The curvature of the energy in N for the Bose–Hubbard model on an open chain of three sites

The bonds ⟨ij⟩ are 1–2, 2–3. N bosons have H = −Σ t(bᵢ†bⱼ + bⱼ†bᵢ) + Σ U nᵢ(nᵢ − 1)/2. With E(N) the lowest eigenvalue, is G = E(N + 1) + E(N − 1) − 2E(N) positive?
  (a) N = 2; t = 1; U = 8
  (b) N = 2; t = 1; U = −2

Bounds are rounded outwards (lower ones down, upper ones up). Percentages come from the rounded numbers as printed.

(a) Take N = 1. Use the symmetric wavefunction ψ of the N positions, labelled by the sites' occupations. A hop from a site with n bosons then carries a factor n. No off-diagonal element is positive, so by Perron–Frobenius some ground state is nonnegative and has every symmetry. Up to the site permutation (1 3), the amplitudes (with their weights) are ψ₁ on 100 (2), ψ₂ on 010 (1). The weight w counts the configurations that share an amplitude, times N!/Π nᵢ!. H is symmetric for the squared norm Σ wψ², and ⟨H⟩ = Σ wψ(Hψ)/Σ wψ². On the amplitudes, H acts as
  (Hψ)₁ = −ψ₂
  (Hψ)₂ = −2ψ₁
For any positive ψ, the lowest level is a weighted average of the entry-by-entry ratios Hψ/ψ, as the overlap of ψ with that nonnegative ground state shows. So the least ratio is a lower bound (Barta), while ⟨H⟩ is an upper bound. ψ = (12, 17) gives Hψ = (−17, −24), with ratios of about −1.42, −1.41. The least gives E(1) ≥ −17/12 ≥ −1.4167, and ⟨H⟩ = (−408 − 408)/(288 + 289) = −816/577 ≤ −1.4142.

Take N = 2. The amplitudes (with their weights) are ψ₁ on 200 (2), ψ₂ on 110 (4), ψ₃ on 101 (2), ψ₄ on 020 (1). Now
  (Hψ)₁ = 8ψ₁ − 2ψ₂
  (Hψ)₂ = −ψ₁ − ψ₃ − ψ₄
  (Hψ)₃ = −2ψ₂
  (Hψ)₄ = −4ψ₂ + 8ψ₄
ψ = (6, 29, 33, 12) gives Hψ = (−10, −51, −58, −20), with ratios of about −1.67, −1.76, −1.76, −1.67. The least gives E(2) ≥ −51/29 ≥ −1.7587, and ⟨H⟩ = (−120 − 5916 − 3828 − 240)/(72 + 3364 + 2178 + 144) = −5052/2879 ≤ −1.7547.

Take N = 3. The amplitudes (with their weights) are ψ₁ on 300 (2), ψ₂ on 210 (6), ψ₃ on 201 (6), ψ₄ on 120 (6), ψ₅ on 111 (6), ψ₆ on 030 (1). Now
  (Hψ)₁ = 24ψ₁ − 3ψ₂
  (Hψ)₂ = −ψ₁ + 8ψ₂ − ψ₃ − 2ψ₄
  (Hψ)₃ = −ψ₂ + 8ψ₃ − 2ψ₅
  (Hψ)₄ = −2ψ₂ + 8ψ₄ − 2ψ₅ − ψ₆
  (Hψ)₅ = −2ψ₃ − 2ψ₄
  (Hψ)₆ = −6ψ₄ + 24ψ₆
ψ = (1, 3, 7, 8, 30, 2) gives Hψ = (15, 0, −7, −4, −30, 0), with ratios 15, 0, −1, −0.5, −1, 0. The least gives E(3) ≥ −1, and ⟨H⟩ = (30 − 294 − 192 − 5400)/(2 + 54 + 294 + 384 + 5400 + 4) = −976/1023 ≤ −0.9540.

Hence G ≥ −1 − 1.4167 − 2·(−1.7547) = 1.0927 and G ≤ −0.954 − 1.4142 − 2·(−1.7587) = 1.1492, a range of 5.0% of the uncertified numerical value 1.134. So G > 0, and at any chemical potential μ strictly between −0.338 and 0.7547, E − μN is lower at N = 2 than at 1 or 3.

(b) Take N = 1. Up to the site permutation (1 3), the amplitudes (with their weights) are ψ₁ on 100 (2), ψ₂ on 010 (1). Now
  (Hψ)₁ = −ψ₂
  (Hψ)₂ = −2ψ₁
ψ = (12, 17) gives Hψ = (−17, −24), with ratios of about −1.42, −1.41. The least gives E(1) ≥ −17/12 ≥ −1.4167, and ⟨H⟩ = (−408 − 408)/(288 + 289) = −816/577 ≤ −1.4142.

Take N = 2. The amplitudes (with their weights) are ψ₁ on 200 (2), ψ₂ on 110 (4), ψ₃ on 101 (2), ψ₄ on 020 (1). Now
  (Hψ)₁ = −2ψ₁ − 2ψ₂
  (Hψ)₂ = −ψ₁ − ψ₃ − ψ₄
  (Hψ)₃ = −2ψ₂
  (Hψ)₄ = −4ψ₂ − 2ψ₄
ψ = (12, 11, 6, 24) gives Hψ = (−46, −42, −22, −92), with ratios of about −3.83, −3.82, −3.67, −3.83. The least gives E(2) ≥ −23/6 ≥ −3.8334, and ⟨H⟩ = (−1104 − 1848 − 264 − 2208)/(288 + 484 + 72 + 576) = −1356/355 ≤ −3.8197.

Take N = 3. The amplitudes (with their weights) are ψ₁ on 300 (2), ψ₂ on 210 (6), ψ₃ on 201 (6), ψ₄ on 120 (6), ψ₅ on 111 (6), ψ₆ on 030 (1). Now
  (Hψ)₁ = −6ψ₁ − 3ψ₂
  (Hψ)₂ = −ψ₁ − 2ψ₂ − ψ₃ − 2ψ₄
  (Hψ)₃ = −ψ₂ − 2ψ₃ − 2ψ₅
  (Hψ)₄ = −2ψ₂ − 2ψ₄ − 2ψ₅ − ψ₆
  (Hψ)₅ = −2ψ₃ − 2ψ₄
  (Hψ)₆ = −6ψ₄ − 6ψ₆
ψ = (13, 7, 3, 11, 4, 40) gives Hψ = (−99, −52, −21, −84, −28, −306), with ratios of about −7.62, −7.43, −7, −7.64, −7, −7.65. The least gives E(3) ≥ −7.65, and ⟨H⟩ = (−2574 − 2184 − 378 − 5544 − 672 − 12240)/(338 + 294 + 54 + 726 + 96 + 1600) = −1966/259 ≤ −7.5907.

Hence G ≥ −7.65 − 1.4167 − 2·(−3.8197) = −1.4273 and G ≤ −7.5907 − 1.4142 − 2·(−3.8334) = −1.3381, a range of 6.5% of the numerical value −1.371. So G < 0, and N = 2 minimizes E − μN at no chemical potential μ.